A random-field ferromagnet on the triangular lattice, repeating every 9 sites

The infinite triangular lattice consists of the integer points (x, y), with metric R² = x² + xy + y². Spins σ = ±1 have H = −Σ J σσ′ − Σ η σ, with bonds on the pairs at R² = 1. The couplings have periods (3,0) and (0,3). Counting x from 0 along each row, the rows y = 0 to 2 of a cell are abc, def, ghi. Two letters name a bond, which may cross into the next cell. Unless listed, J = 1 and η = 0.

Sample 1: η = −2 on b, e; η = −4 on a, d, i; η = 5 on c.
Sample 2: η = −1 on e; η = 1 on a; η = −2 on g, h; η = −3 on c; η = 3 on f, i; η = −4 on d; η = 6 on b.
Sample 3: η = 2 on b; η = −4 on a, g; η = 4 on h; η = 6 on e.
Sample 4: η = −1 on e; η = 2 on d; η = −3 on g; η = 6 on b.

Bound each sample's ground-state energy per cell, E₀, over all configurations of the infinite lattice.

Per cell, E = −S + 2W, where S is the sum of the strengths |J| and |η|, and W is that sum over the broken (positive) terms. A path of bonds between opposite fields, written [a…b], must break a bond or an end's field. If such paths are weighted so that those through each term add to at most its strength, their total weight is at most W. Those tried here repeat no letter and have at most 6 terms.

Sample 1 has S = 48. Its shortest candidates have 3 terms ([ac], [bc], [ce], [ci]), and the best weights give W ≥ 4. Breaking ac, bc, ce, ci in every cell would pay for these, but gives [agc] no break. Allowing up to 4 terms (22 candidates) gives 5.
The certificate puts weight 1 on [ac], [bc], [ci], [ce], [cfd]. So E₀ ≥ −48 + 2·5 = −38.
Setting σ = −1 on the whole cell breaks c (a single letter is a field), so W = 5 and E₀ = −38. The shortest paths proved 80% of W.

Sample 2 has S = 52. Its shortest candidates have 3 terms ([ac], [ad], [ag], [ah], [bc], [bd], [be], [bh], [cf], [ci], [df], [di], [ef], [fh], [gi], [hi]), and the best weights give W ≥ 11. Breaking bc, bd, cf, df, a, e, h, i in every cell would pay for these, but gives [bec] no break. Allowing up to 4 terms (88 candidates) gives 12.
The certificate puts weight 1 on [ad], [be], [bh], [bd], [bc], [cf], [ci], [di], [df], [fh], [gi], [bag]. So E₀ ≥ −52 + 2·12 = −28.
Setting σ = +1 on the whole cell breaks c, d, e, g, h, so W = 12 and E₀ = −28. The shortest paths proved 92% of W. A ground state can break terms with spare strength only at zero density, and here these are ac, af, ah, bi, ce, cg, de, dg, ef, eg, eh, fi, gh, hi, b.

Sample 3 has S = 47. Its shortest candidates have 3 terms ([ab], [ah], [eg], [gh]), and the best weights give W ≥ 4. Breaking ab, ah, eg, gh in every cell would pay for these, but gives [adb] no break. Allowing up to 4 terms (28 candidates) gives 8.
The certificate puts weight 1 on [ah], [ab], [eg], [gh], [afh], [acb], [ecg], [gih]. So E₀ ≥ −47 + 2·8 = −31.
Setting σ = +1 on the whole cell breaks a, g, so W = 8 and E₀ = −31. The shortest paths proved 50% of W. Strength is spare on ad, ag, bd, be, bh, bi, cf, ci, de, df, dg, di, ef, eh, fi, e.

Sample 4 has S = 39. Its shortest candidates have 3 terms ([be], [de], [dg]), and the best weights give W ≥ 2. Breaking dg, e in every cell would pay for these, but gives [beg] no break. Allowing up to 4 terms (18 candidates) gives 4.
The certificate puts weight 1 on [dg], [de], [bhg], [big]. So E₀ ≥ −39 + 2·4 = −31.
Setting σ = +1 on the whole cell breaks e, g, so W = 4 and E₀ = −31. The shortest paths proved 50% of W. Strength is spare on ab, ac, ad, af, ag, ah, bc, bd, be, ce, cf, cg, ci, df, di, ef, eg, eh, fh, fi, hi, b.

All this took 0.08 s.